Planar squeezing of a spin 4: bounds from sums of squares

How closely can a spin have both S_x = 5 and S_y = 0? The mean of (S_x − 5)² + S_y² is that of H + 25. On the 9 states of S = 4, with [S_x, S_y] = iS_z,
H = S_x² + S_y² − 10 S_x.
Bound the lowest eigenvalue E.

Bounds are rounded outwards (lower ones down, upper ones up). Gaps and percentages come from the printed numbers, unless stated otherwise.

A coherent state along the unit vector n has ⟨S_x²⟩ = 14 n_x² + 2, so ⟨H⟩ = 14 n_x² + 14 n_y² − 40 n_x + 4. At n = (1, 0, 0), E ≤ −22.000. At the unrounded minimum the curvatures of ⟨H⟩/S are 3.000 and 10.00, so harmonic fluctuations would lower its −22.0000 by (√10.00 − √3.000)²/4, to −22.5114 (uncertified). With m the projection on the unrounded best n, the states m = 3 and 2 lie 6.50 and 14.0 above m = 4, and |⟨4|H|2⟩| ≈ 2.65. Mixing m ≥ 2 gives E ≤ −22.4833 and m ≥ 0 gives E ≤ −22.5067.

Berezin–Lieb. H is an integral over coherent-state projectors, which resolve the identity, of a function found by S_x → 5 n_x and S_x² → 5·5.5 n_x² − 2.5. So E is at least that function's minimum on the sphere. The function is 27.5 n_x² + 27.5 n_y² − 50 n_x − 5. Completing squares, E ≥ −5 − 25²/27.5 ≥ −27.728.

Real squares. Adding 0.12 times the Casimir S_x² + S_y² + S_z² = 20 gives H + 2.4 = 1.12 S_x² + 1.12 S_y² + 0.12 S_z² − 10 S_x. Completing each square, E ≥ −2.4 − 5²/1.12 ≥ −24.722. Equality would need the sharp values S_x ≈ 4.46, S_y = 0 and S_z = 0, against ΔS_y ΔS_z ≥ |⟨S_x⟩|/2 ≈ 2.23.

Complex squares are positive too, and bring in the commutators:
A = 1.23 S_x − 4.735, A†A = 1.5129 S_x² − 11.6481 S_x + 22.420225,
B = 0.23 S_z − 0.53 iS_y, B†B = 0.2809 S_y² + 0.0529 S_z² − 0.1219 S_x.
With 0.23 times the Casimir,
H + 4.6 = 1.23 S_x² + 1.23 S_y² + 0.23 S_z² − 10 S_x = A†A/1.23 + B†B/0.23 + r S_y² − 4.735²/1.23,
where r = 1.23 − 0.53²/0.23 ≈ 0.0087 > 0. So E ≥ −4.6 − 4.735²/1.23 ≥ −22.828.

Diagonalization gives E ≤ −22.507027, which is about 0.507 below the best coherent state's −22.0000. Gaps are shares of that 0.507. The ground state's unrounded moments give ⟨A†A/1.23⟩ ≈ 0.19, ⟨B†B/0.23⟩ ≈ 0.12 and ⟨r S_y²⟩ ≈ 0.010. The harmonic estimate is too low by 0.86%. The best sums of squares of polynomials of degree d in the spin give these bounds, beside the (uncertified) moments of their dual solutions. Each row has its own certificate, which isn't printed, so d = 1 can beat the rounded squares above.
d | operators | E ≥ | gap | ⟨S_x²⟩ | ⟨S_y²⟩ | ⟨S_z²⟩ | ⟨S_x⟩ | time
1 | 4 | −22.820460 | 62% | 14.75 | 0.83 | 4.42 | 3.84 | 30 ms
2 | 9 | −22.507040 | 0.0026% | 15.56 | 1.19 | 3.25 | 3.93 | 60 ms
exact | – | −22.507028 | – | 15.56 | 1.19 | 3.25 | 3.93 | –

For other spins, with the linear terms multiplied by S/4, the energy, that scale and each method's gap are below. The row S = 4 uses the figures above, and the others unrounded ones.
S | E ≤ | scale | Berezin–Lieb | real squares | d = 1 | d = 2
2 | −5.184 | 0.185 | 1715% | 575% | 136% | ≤0.01%
4 | −22.507 | 0.507 | 1030% | 437% | 62% | 0.0026%
8 | −93.214 | 1.21 | 847% | 370% | 31% | ≤0.01%
16 | −378.695 | 2.70 | 772% | 334% | 16% | ≤0.01%